# Superexchange as a rigorous lower bound: two C–H σ bonds of trimethylaluminium with its C4–H11, C4–H12 and C4–H13 bonds stretched to 2.30 Å

Trimethylaluminium (C₃H₉Al, SMILES C[Al](C)C, with its heavy atoms numbered from the left), with its C4–H11, C4–H12 and C4–H13 bonds stretched from 1.10 to 2.30 Å. We keep 4 electrons in 4 atom-centred combinations of RHF/cc-pVDZ orbitals, and freeze the other 36. They are 1 = p(C4→H12), 2 = s(H12), 3 = p(C4→H13), 4 = s(H13). Only the Coulomb integrals (pp|qq) and the larger exchange integrals (pq|pq) are kept, and the mean field of the others is included in h.

H = Σ h_pq E_pq + ½ Σ (pq|rs) (E_pq E_rs − δ_qr E_ps), where E_pq = a†_p↑ a_q↑ + a†_p↓ a_q↓. It is defined by these rounded integrals, in units of 10 millihartree, with h_pq = h_qp and (pq|rs) = (qp|rs) = (rs|pq). Any others are zero.
h11 = −140, h22 = −110, h33 = −140, h44 = −110, h12 = −8, h13 = −2, h34 = −8
(11|11) = 58, (11|22) = 27, (11|33) = 51, (11|44) = 23, (22|22) = 59, (22|33) = 23, (22|44) = 15, (33|33) = 58, (33|44) = 27, (44|44) = 59
(13|13) = 3

Proved bounds are rounded outwards, and the gaps between them come from the printed numbers. Means, estimates and other approximate numbers below are rounded one at a time, so a list of them can miss its exact total in the last digit, and one that shows as zero may just be small. The bounds and gains that are used to compare choices come from unrounded coefficients, so a proof with rounded ones can differ from them. Choices that are combined are tuned again together, so their gains do not simply add.

The aim is to bound the lowest energy E of 4 electrons from below, starting from the limit of weak hopping. Write n_p = E_pp, T_pq = E_pq + E_qp and S_p for the spin in orbital p, with numbers in place of subscripts, as in T12.

## Charges, spins and hops

An exchange integral K = (pq|pq) contributes −2K S_p·S_q − ½ K n_p n_q, and also moves a pair between the occupations (n_p, n_q) = (2, 0) and (0, 2) with the amplitude K. Adding K to the energy of each of those two makes that pair hopping a square. Dropping these squares leaves
H ≥ D − 8 T12 − 2 T13 − 8 T34 − 6 S1·S3,
where D depends only on the occupations. It is Σ h_pp n_p, plus (pp|pp) for each doubly occupied orbital, plus ((pp|qq) − ½ K) n_p n_q for each p < q, less K where they hold (2, 0) or (0, 2).

Writing the occupations of orbitals 1 to 4 in a row, D is lowest for 1111, where it is −335.5. If the hops t T_pq between two singly occupied orbitals lead to occupations that are higher by Δ and Δ′, second-order perturbation theory lowers their singlet by J ≈ 2t²/Δ + 2t²/Δ′. That is Anderson's superexchange, which is an estimate and not a bound.

| hop | t | rise in D | estimated J |
| --- | --- | --- | --- |
| T12 | −8 | 35.5 (to 2011), 27.5 (to 0211) | 8.26 |
| T13 | −2 | 5.5 (to 2101), 5.5 (to 0121) | 2.91 |
| T34 | −8 | 35.5 (to 1120), 27.5 (to 1102) | 8.26 |

## A trial state

H is small enough to diagonalize numerically, so we use the ground state to choose the total spin and up to six ways to pair the spins. Start from a spin state Φ with the occupations 1111, creating the electrons in the order of their orbitals. A bracket [pq] means that the spins of p and q are ↑↓ − ↓↑. Then mix in the hops, with amplitudes that are tuned between 0 and twice the estimate −t/Δ, and rounded:
Φ = 5[12][34] − [13][24]
X = 0.22 E12 + 0.27 E21 + 0.12 E13 + 0.12 E31 + 0.22 E34 + 0.27 E43
ψ = (1 + X + X²/2) Φ
Summing exactly over its determinants gives, for the main couplings and hops,
⟨S1·S2⟩ ≈ −0.62, ⟨S1·S3⟩ ≈ 0.09, ⟨S3·S4⟩ ≈ −0.62
⟨T12⟩ ≈ 1.37, ⟨T34⟩ ≈ 1.37
The hops contribute −22.11 to its energy and the rest of H −327.22, both rounded up, so E ≤ −349.33.

## Completing the square on each hop

When orbitals p and q hold two electrons, T_pq connects only their singlet |s⟩ to |20⟩ and |02⟩, each with the amplitude √2. For any α, α′ > 0 take the vectors x = α|20⟩ + √2 t|s⟩ and y = α′|02⟩ + √2 t|s⟩. The nonnegative operator xx†/α + yy†/α′ is then that part of t T_pq, plus α|20⟩⟨20| + α′|02⟩⟨02| + J|s⟩⟨s|. When they hold one or three electrons, T_pq has the eigenvalues ±1, so t T_pq + |t| ≥ 0. Altogether,
t T_pq ≥ −F(n_p, n_q) − J |s⟩⟨s|, with J = 2t²/α + 2t²/α′,
where F(2, 0) = α, F(0, 2) = α′, F = |t| when n_p + n_q is odd, and F = 0 otherwise. On singly occupied orbitals |s⟩⟨s| = ¼ − S_p·S_q.

A larger α gives a smaller J, but it is taken from the energy of the ionic occupations, which mustn't sink below the rest. So α can be about Δ, less |t| for each other hop that the transfer leaves with an odd number of electrons, plus the spin energy that the transfer destroys. Occupations with two transfers limit the sum of two α, and at a fixed sum, Σ t²/α is least with each α in proportion to |t|. These values were tuned numerically, and each J is rounded up. To allow for rounding, the tuning for a proof keeps 1.5 millihartree to spare on all the occupations but those of Φ.

| hop | Σ of the sizes of the other hops at its ends | α | α′ | J |
| --- | --- | --- | --- | --- |
| T12 | 2 | 28 | 28 | 9.15 |
| T13 | 16 | 3.3 | 3.3 | 4.85 |
| T34 | 2 | 28 | 28 | 9.15 |

Now H is at least D − Σ F plus spin terms. These are −J/4 for each hop whose orbitals are both singly occupied, and the Heisenberg model
9.15 S1·S2 − 1.15 S1·S3 + 9.15 S3·S4

## Bounding the spins

Each S_p·S_q lies between −¾ and ¼, which gives about −14.01. But a spin can't satisfy all its couplings at once, so split the model into clusters and bound each whole. Three spins with the couplings a, b and c have their lowest doublet at −(a + b + c)/4 − ½ √(a² + b² + c² − ab − bc − ca), because adding (a + b + c)/4 leaves an operator whose square is constant on doublets. The formula for three spins also gives the lowest singlet of four spins, with a, b, c = J12 + J34, J13 + J24, J14 + J23 in terms of their couplings. Every level of four spins that isn't a singlet appears among the four states with one spin down.

- 9.15 S1·S2 − 1.15 S1·S3 + 9.15 S3·S4 has a, b, c = 18.3, −1.15, 0, so the lowest singlet is near −13.74, the lowest state with one spin down near −4.86 and the state with all spins up near 4.29. It is at least −13.74.

With −J/4 for each hop between lone spins, summed and rounded down, the spin terms in 1111 are at least −13.74 − 5.79 = −19.53.

## Checking the occupations

An empty or doubly occupied orbital has no spin, so it drops out of its clusters, and what is left of each is bounded in the same way, rounding down. What remains is a classical problem: to find the lowest total among the 19 ways to occupy the orbitals. The closest contenders are these.

| occupations | D − D(1111) | Σ F | spin terms, at least | total |
| --- | --- | --- | --- | --- |
| 1111 | 0 | 0 | −19.53 | −19.53 |
| 2101 and one more with the same numbers | 5.5 | 19.3 | 0 | −13.8 |
| 1102 and one more with the same numbers | 27.5 | 30 | −9.16 | −11.66 |
| 2002 and one more with the same numbers | 41.5 | 59.3 | 0 | −17.8 |

The other 12 have totals of at least −3.66. Hence E ≥ −335.5 − 19.53 = −355.03.

The lower bound is at most 5.70 below the upper bound. Evaluating each nonnegative part in ψ shows where that slack lies.

| part | slack |
| --- | --- |
| the squares for T12 | 0.72 |
| the squares for T13 | 0.79 |
| the squares for T34 | 0.72 |
| the squares for pair hopping | 0.06 |
| the bounds on the spin terms | 0.21 |
| occupations whose total isn't the lowest | 3.21 |
| rounding of the total and of the rows above | −0.01 |

## Letting α depend on the other orbitals

A transfer can cost much less once other electrons have moved, and a single α has to respect the cheapest case. The least rise in D for each of the main hops between lone spins, first from 1111 and then from any occupations with one electron at each of its ends, is: T12, 27.5 and 6; T13, 5.5 and −2.5; T34, 27.5 and 6.

The other orbitals' occupations commute with T_pq, so its squares may depend on them. When they differ from those in 1111, use other values β and β′ in place of α and α′. The singlet then costs 2t²/β + 2t²/β′, and any excess over J, rounded up, becomes F(1, 1).

With everything optimized again and nothing rounded, the bound would be about −354.60 without any β. From there, using β for one hop would gain (computed, not proved): T12, 3.21; T13, 1.11; T34, 3.21. Doing it for all of these would gain 3.72. A hop can help with others though not alone, so start from all of them, and leave out each in turn, smallest gain first, if nine tenths of that total remains. Do it for T12 and T34.

| hop | α | α′ | J | β, β′ and F(1, 1) |
| --- | --- | --- | --- | --- |
| T12 | 39 | 31 | 7.42 | 26, 26, 2.43 |
| T13 | 4.9 | 4.9 | 3.27 | none |
| T34 | 39 | 31 | 7.42 | 26, 26, 2.43 |

The clusters become
- 7.42 S1·S2 − 2.73 S1·S3 + 7.42 S3·S4 has a, b, c = 14.84, −2.73, 0, so the lowest singlet is near −11.22, the lowest state with one spin down near −4.39 and the state with all spins up near 3.03. It is at least −11.22.

With −J/4 for each hop between lone spins, summed and rounded down, the spin terms in 1111 are at least −11.22 − 4.53 = −15.75.

| occupations | D − D(1111) | Σ F | spin terms, at least | total |
| --- | --- | --- | --- | --- |
| 1111 | 0 | 0 | −15.75 | −15.75 |
| 2101 and one more with the same numbers | 5.5 | 20.9 | 0 | −15.4 |
| 1102 and one more with the same numbers | 27.5 | 35.43 | −7.43 | −15.36 |
| 2011 and one more with the same numbers | 35.5 | 43.43 | −7.43 | −15.36 |
| 2002 and one more with the same numbers | 41.5 | 56.9 | 0 | −15.4 |

The other 10 have totals of at least 13.5. Hence E ≥ −335.5 − 15.75 = −351.25.

The lower bound is at most 1.92 below the upper bound. Evaluating each nonnegative part in ψ shows where that slack lies.

| part | slack |
| --- | --- |
| the squares for T12 | 0.19 |
| the squares for T13 | 0.65 |
| the squares for T34 | 0.19 |
| the squares for pair hopping | 0.06 |
| the bounds on the spin terms | 0.07 |
| occupations whose total isn't the lowest | 0.75 |
| rounding of the total and of the rows above | 0.01 |

## Result

So −351.25 ≤ E ≤ −349.33 is proved for this Hamiltonian. The window is 1.92 wide (about 19 millihartree). Diagonalizing in floating point gives E ≈ −349.54, which isn't part of the proof.

# The same method for H₅⁻ as a straight chain with spacings 1.25 and 2.50 Å in turn

H₅⁻, as a straight chain with spacings 1.25 and 2.50 Å in turn. We keep all 6 electrons, in 5 atom-centred combinations of RHF/6-31G orbitals. They are 1 = s(H1), 2 = s(H2), 3 = s(H3), 4 = s(H4), 5 = s(H5). Only the Coulomb integrals (pp|qq) are kept, and the mean field of the others is included in h.

H = Σ h_pq E_pq + ½ Σ (pq|rs) (E_pq E_rs − δ_qr E_ps), where E_pq = a†_p↑ a_q↑ + a†_p↓ a_q↓. It is defined by these rounded integrals, in millihartree, with h_pq = h_qp and (pq|rs) = (qp|rs) = (rs|pq). Any others are zero.
h11 = −1165, h22 = −1298, h33 = −1365, h44 = −1317, h55 = −1005, h12 = −166, h13 = 17, h14 = −4, h15 = −6, h23 = −42, h24 = 11, h25 = 5, h34 = −168, h35 = 31, h45 = −56
(11|11) = 699, (11|22) = 364, (11|33) = 141, (11|44) = 103, (11|55) = 71, (22|22) = 712, (22|33) = 222, (22|44) = 141, (22|55) = 87, (33|33) = 677, (33|44) = 358, (33|55) = 143, (44|44) = 704, (44|55) = 223, (55|55) = 543

The aim is to bound the lowest energy E of 6 electrons from below, starting from the limit of weak hopping.

## Charges, spins and hops

H = D − 166 T12 + 17 T13 − 4 T14 − 6 T15 − 42 T23 + 11 T24 + 5 T25 − 168 T34 + 31 T35 − 56 T45,
where D depends only on the occupations. It is Σ h_pp n_p, plus (pp|pp) for each doubly occupied orbital, plus (pp|qq) n_p n_q for each p < q.

Writing the occupations of orbitals 1 to 5 in a row, D is lowest for 11112, where it is −4235.

| hop | t | rise in D | estimated J |
| --- | --- | --- | --- |
| T12 | −166 | 317 (to 20112), 366 (to 02112) | 324.4 |
| T13 | 17 | 501 (to 21012), 593 (to 01212) | 2.1 |
| T14 | −4 | 450 (to 21102), 747 (to 01122) | 0.1 |
| T15 | −6 | 151 (to 21111) | none |
| T23 | −42 | 451 (to 12012), 494 (to 10212) | 15.0 |
| T24 | 11 | 443 (to 12102), 691 (to 10122) | 0.9 |
| T25 | 5 | 166 (to 12111) | none |
| T34 | −168 | 230 (to 11202), 435 (to 11022) | 375.2 |
| T35 | 31 | 114 (to 11211) | none |
| T45 | −56 | 150 (to 11121) | none |

## A trial state

H is small enough to diagonalize numerically, so we use the ground state to choose the total spin and up to six ways to pair the spins. Start from a spin state Φ with the occupations 11112, creating the electrons in the order of their orbitals. A bracket [pq] means that the spins of p and q are ↑↓ − ↓↑. Then mix in the hops, with amplitudes that are tuned between 0 and twice the estimate −t/Δ, and rounded:
Φ = [12][34]
X = 0.41 E12 + 0.35 E21 − 0.07 E13 + 0.01 E41 + 0.08 E15 + 0.08 E23 + 0.04 E32 − 0.03 E42 − 0.06 E25 + 0.49 E34 + 0.3 E43 − 0.32 E35 + 0.28 E45
ψ = (1 + X + X²/2) Φ
Summing exactly over its determinants gives, for the main couplings and hops,
⟨S1·S2⟩ ≈ −0.57, ⟨S3·S4⟩ ≈ −0.49
⟨T12⟩ ≈ 1.63, ⟨T34⟩ ≈ 1.57, ⟨T45⟩ ≈ 0.69
The hops contribute −599.59 to its energy and the rest of H −4075.18, both rounded up, so E ≤ −4674.7.

## Completing the square on each hop

These values were tuned numerically, and each J is rounded up.

| hop | Σ of the sizes of the other hops at its ends | α | α′ | J |
| --- | --- | --- | --- | --- |
| T12 | 85 | 479 | 540 | 217.2 |
| T13 | 417 | 72 | 95 | 14.2 |
| T14 | 424 | 22 | 73 | 1.9 |
| T15 | 279 | 57 | 7.7 | 10.7 |
| T23 | 398 | 73 | 60 | 107.2 |
| T24 | 441 | 61 | 96 | 6.5 |
| T25 | 312 | 146 | 6.8 | 7.7 |
| T34 | 161 | 406 | 538 | 244 |
| T35 | 294 | 243 | 64 | 38 |
| T45 | 225 | 631 | 67 | 103.6 |

A hop that has an odd number of electrons in 11112 itself would lose a whole |t| there. But its two values of F need only have a product of at least t², so move most of the cost to the other side:
T15: F(2, 1) = 12 and F(1, 2) = 3
T25: F(2, 1) = 12 and F(1, 2) = 2.1
T35: F(2, 1) = 62 and F(1, 2) = 15.5
T45: F(2, 1) = 126 and F(1, 2) = 24.9

Now H is at least D − Σ F plus spin terms. These are −J/4 for each hop whose orbitals are both singly occupied, and the Heisenberg model
217.2 S1·S2 + 14.2 S1·S3 + 1.9 S1·S4 + 10.7 S1·S5 + 107.2 S2·S3 + 6.5 S2·S4 + 7.7 S2·S5 + 244 S3·S4 + 38 S3·S5 + 103.6 S4·S5

## Bounding the spins

In 11112 only orbitals 1, 2, 3 and 4 have spins, so concentrate on the couplings among those, and bound each of the others by itself. Each S_p·S_q lies between −¾ and ¼, which gives about −443.3. But a spin can't satisfy all its couplings at once, so split the model into clusters and bound each whole.

- 217.2 S1·S2 + 14.2 S1·S3 + 1.9 S1·S4 + 107.2 S2·S3 + 6.5 S2·S4 + 244 S3·S4 has a, b, c = 461.2, 20.7, 109.1, so the lowest singlet is near −349.6, the lowest state with one spin down near −152.6 and the state with all spins up near 147.8. It is at least −349.6.

With −J/4 for each hop between lone spins, summed and rounded down, the spin terms in 11112 are at least −349.6 − 147.8 = −497.4.

## Checking the occupations

What remains is a classical problem: to find the lowest total among the 45 ways to occupy the orbitals. The closest contenders are these.

| occupations | D − D(11112) | Σ F | spin terms, at least | total |
| --- | --- | --- | --- | --- |
| 11112 | 0 | 45.5 | −497.4 | −542.9 |
| 11202 | 230 | 552.1 | −217.2 | −539.3 |
| 02112 | 366 | 662.1 | −244 | −540.1 |
| 20211 | 366 | 801 | −103.6 | −538.6 |
| 12021 | 440 | 967 | −10.8 | −537.8 |
| 20121 | 445 | 945 | −38 | −538 |
| 21021 | 468 | 998 | −7.8 | −537.8 |
| 02202 | 639 | 1176.7 | 0 | −537.7 |
| 21120 | 653 | 1086 | −107.2 | −540.2 |
| 02022 | 758 | 1295.7 | 0 | −537.7 |

The other 35 have totals of at least −537. Hence E ≥ −4235 − 542.9 = −4777.9.

The lower bound is at most 103.2 below the upper bound.

| part | slack |
| --- | --- |
| the squares for T12 | 11.2 |
| the squares for T34 | 14.4 |
| the squares for T45 | 4.1 |
| the squares for the weaker hops | 55.0 |
| the bounds on the spin terms | 4.1 |
| occupations whose total isn't the lowest | 14.3 |
| rounding of the total and of the rows above | 0.1 |

## Letting α depend on the other orbitals

The least rise in D for each of the main hops between lone spins, first from 11112 and then from any occupations with one electron at each of its ends, is: T12, 317 and 230; T13, 501 and 104; T14, 450 and 10; T23, 451 and 11; T24, 443 and 46; T34, 230 and 156.

The other orbitals' occupations commute with T_pq, so its squares may depend on them. When they differ from those in 11112, use other values β and β′ in place of α and α′.

With everything optimized again and nothing rounded, the bound would be about −4775.5 without any β. From there, using β for one hop would gain (computed, not proved): T12, 6.0; T13, 1.1; T14, 0.3; T23, 12.2; T24, 0.6; T34, 11.7. Doing it for all of these would gain 20.6. A hop can help with others though not alone, so start from all of them, and leave out each in turn, smallest gain first, if nine tenths of that total remains. Do it for T12, T23 and T34.

| hop | α | α′ | J | β, β′ and F(1, 1) |
| --- | --- | --- | --- | --- |
| T12 | 472 | 518 | 223.2 | 432, 576, 0.1 |
| T13 | 80 | 43 | 20.7 | none |
| T14 | 7.8 | 41 | 4.9 | none |
| T15 | 73 | 10 | 8.2 | none |
| T23 | 517 | 523 | 13.6 | 83, 79, 73.6 |
| T24 | 32 | 106 | 9.9 | none |
| T25 | 180 | 8.1 | 6.5 | none |
| T34 | 378 | 594 | 244.4 | 425, 505, 0.2 |
| T35 | 266 | 60 | 39.3 | none |
| T45 | 591 | 71 | 99 | none |

T15: F(2, 1) = 16 and F(1, 2) = 2.3
T25: F(2, 1) = 16 and F(1, 2) = 1.6
T35: F(2, 1) = 67 and F(1, 2) = 14.4
T45: F(2, 1) = 129 and F(1, 2) = 24.4

The clusters become
- 223.2 S1·S2 + 20.7 S1·S3 + 4.9 S1·S4 + 13.6 S2·S3 + 9.9 S2·S4 + 244.4 S3·S4 has a, b, c = 467.6, 30.6, 18.5, so the lowest singlet is near −350.8, the lowest state with one spin down near −128.1 and the state with all spins up near 129.2. It is at least −350.8.

With −J/4 for each hop between lone spins, summed and rounded down, the spin terms in 11112 are at least −350.8 − 129.2 = −480.

| occupations | D − D(11112) | Σ F | spin terms, at least | total |
| --- | --- | --- | --- | --- |
| 11112 | 0 | 42.7 | −480 | −522.7 |
| 11211 | 114 | 294.1 | −340.9 | −521 |
| 11121 | 150 | 385.7 | −286 | −521.7 |
| 21111 | 151 | 276.8 | −395.3 | −521.1 |
| 11202 | 230 | 527 | −223.2 | −520.2 |
| 20112 | 317 | 593.1 | −244.4 | −520.5 |
| 02112 | 366 | 641 | −244.4 | −519.4 |
| 11022 | 435 | 732 | −223.2 | −520.2 |
| 12021 | 440 | 951 | −8.3 | −519.3 |
| 12012 | 451 | 965.7 | −5 | −519.7 |

The other 35 have totals of at least −518.9. Hence E ≥ −4235 − 522.7 = −4757.7.

The lower bound is at most 83.0 below the upper bound.

| part | slack |
| --- | --- |
| the squares for T12 | 13.0 |
| the squares for T34 | 14.4 |
| the squares for T45 | 4.1 |
| the squares for the weaker hops | 44.3 |
| the bounds on the spin terms | 1.7 |
| occupations whose total isn't the lowest | 5.5 |

## Result

So −4757.7 ≤ E ≤ −4674.7 is proved for this Hamiltonian. The window is 83.0 millihartree wide. Diagonalizing in floating point gives E ≈ −4694.6, which isn't part of the proof.